The hyperfine ground state of a trapped electron with 92 nuclei

A spin 1/2, S₁, has H = Σ A S₁·I (model values, MHz) with 8 × ³⁹K (I = 3/2, A = 40), 12 × ¹⁹F (I = 1/2, A = 30), 12 × ²³Na (I = 3/2, A = 20), 12 × ³⁵Cl (I = 3/2, A = 15), 24 × ²³Na (I = 3/2, A = 2) and 24 × ³⁹K (I = 3/2, A = 1). Bound the lowest energy E₀.

Bounds are rounded outwards (lower ones down, upper ones up), term by term in the sums for δ. Errors come from the printed bounds.

E₀ is at least the sum of the minima of H's parts, and for spins a ≤ b a dot product lies between −a(b+1) and ab. Nucleus by nucleus, E₀ ≥ −8×40×(1/2)×(3/2 + 1) − 12×30×(1/2)×(1/2 + 1) − 12×20×(1/2)×(3/2 + 1) − 12×15×(1/2)×(3/2 + 1) − 24×2×(1/2)×(3/2 + 1) − 24×1×(1/2)×(3/2 + 1) = −1285.

Call the groups' total spins S₂ to S₇. A star of bonds has no sign problem, so by Perron–Frobenius the ground state has each at its largest size, K = 8×3/2 = 12 for S₂, 12×1/2 = 6 for S₃, 12×3/2 = 18 for S₄, 12×3/2 = 18 for S₅, 24×3/2 = 36 for S₆ and 24×3/2 = 36 for S₇. Lieb–Mattis gives its total spin, S = |12 + 6 + 18 + 18 + 36 + 36 − 1/2| = 251/2. The collinear state gives E₀ ≤ −(1/2)×(40×12 + 30×6 + 20×18 + 15×18 + 2×36 + 1×36) = −699, and group by group E₀ ≥ −40×(1/2)×(12 + 1) − 30×(1/2)×(6 + 1) − 20×(1/2)×(18 + 1) − 15×(1/2)×(18 + 1) − 2×(1/2)×(36 + 1) − 1×(1/2)×(36 + 1) = −753.

Slice the couplings into nested layers, each with one coupling to a sum of spins S(…):
  10 S₁·S₂ ≥ −10×(1/2)×(12 + 1) = −65
  10 S₁·S(2,3) ≥ −10×(1/2)×(18 + 1) = −95
  5 S₁·S(2,3,4) ≥ −5×(1/2)×(36 + 1) = −92.5
  13 S₁·S(2,3,4,5) ≥ −13×(1/2)×(54 + 1) = −357.5
  S₁·S(2…6) ≥ −1×(1/2)×(90 + 1) = −45.5
  S₁·S(2…7) ≥ −1×(1/2)×(126 + 1) = −63.5
So E₀ ≥ −719.

For spin 1/2 and A > 0 the ground state has every group up and the central spin down, mixed with single flip-flops. Its energy is −ΣAK/2 − δ, where the secular equation reads δ = Σ A²K/(2ΣAK + 2δ − A). Here 2ΣAK = 2796 and A²K = 40²×12 = 19200, 30²×6 = 5400, 20²×18 = 7200, 15²×18 = 4050, 2²×36 = 144, 1²×36 = 36. The right side falls with δ, so upper and lower bounds alternate, starting from half the largest A:
  δ ≤ 20 gives δ ≥ 19200/2796 + 5400/2806 + 7200/2816 + 4050/2821 + 144/2834 + 36/2835 ≥ 6.86 + 1.92 + 2.55 + 1.43 + 0.05 + 0.01 = 12.82
  δ ≥ 12.82 gives δ ≤ 19200/2781.64 + 5400/2791.64 + 7200/2801.64 + 4050/2806.64 + 144/2819.64 + 36/2820.64 ≤ 6.91 + 1.94 + 2.57 + 1.45 + 0.06 + 0.02 = 12.95
  δ ≤ 12.95 gives δ ≥ 19200/2781.9 + 5400/2791.9 + 7200/2801.9 + 4050/2806.9 + 144/2819.9 + 36/2820.9 ≥ 6.901 + 1.934 + 2.569 + 1.442 + 0.051 + 0.012 = 12.909
  δ ≥ 12.909 gives δ ≤ 19200/2781.818 + 5400/2791.818 + 7200/2801.818 + 4050/2806.818 + 144/2819.818 + 36/2820.818 ≤ 6.902 + 1.935 + 2.57 + 1.443 + 0.052 + 0.013 = 12.915
So E₀ ≥ −(2796/4 + 12.915) = −711.915, and E₀ ≤ −711.909.

From above, couple spins of sizes a and b to c (a ⊗ b → c), step by step. In a coupled state Sᵢ acts as gᵢS(X) (projection theorem), with g = 1 at first. Joining X to Y adds the energy G times the product S(X)·S(Y), where G = Σ A gᵢgⱼ over the bonds between them:
  Align S(2,3,4,5) to 54: g = 1/9 for spin 6, 2/9 for spin 12 and 1/3 for spin 18.
  Align S(6,7) to 72: g = 1/2.
  S₁ with S(2,3,4,5), 1/2 ⊗ 54 → 107/2: product (2915.75 − 0.75 − 2970)/2 = −27.5, G = 40×(2/9) + 30×(1/9) + 20×(1/3) + 15×(1/3) = 215/9, energy −11825/18; g scales by (0.75 − 27.5)/2915.75 = −1/109 and 110/109.
  S(1…5) with S(6,7), 107/2 ⊗ 72 → 251/2: product (15875.75 − 2915.75 − 5256)/2 = 3852, G = 2×(−1/109)×(1/2) + 1×(−1/109)×(1/2) = −3/218, energy −5778/109.
So E₀ ≤ −11825/18 − 5778/109 < −709.95, with S = 251/2.

Diagonalizing 7 states certifies −711.9127 ≤ E₀ ≤ −711.9126 MHz. Measured from the upper end, and relative to the 12.9126 that it gains below the collinear state, the errors are 4438% for nuclei, 318% for groups, 55% for layers, 0.019% for δ's lower bound on E₀ and 15% for the coupled state. At total Sᶻ = 251/2, ⟨Sᶻ⟩ ≈ −0.491 for S₁, 11.995 for S₂, 5.999 for S₃, 17.998 for S₄, 17.999 for S₅, 36.000 for S₆ and 36.000 for S₇.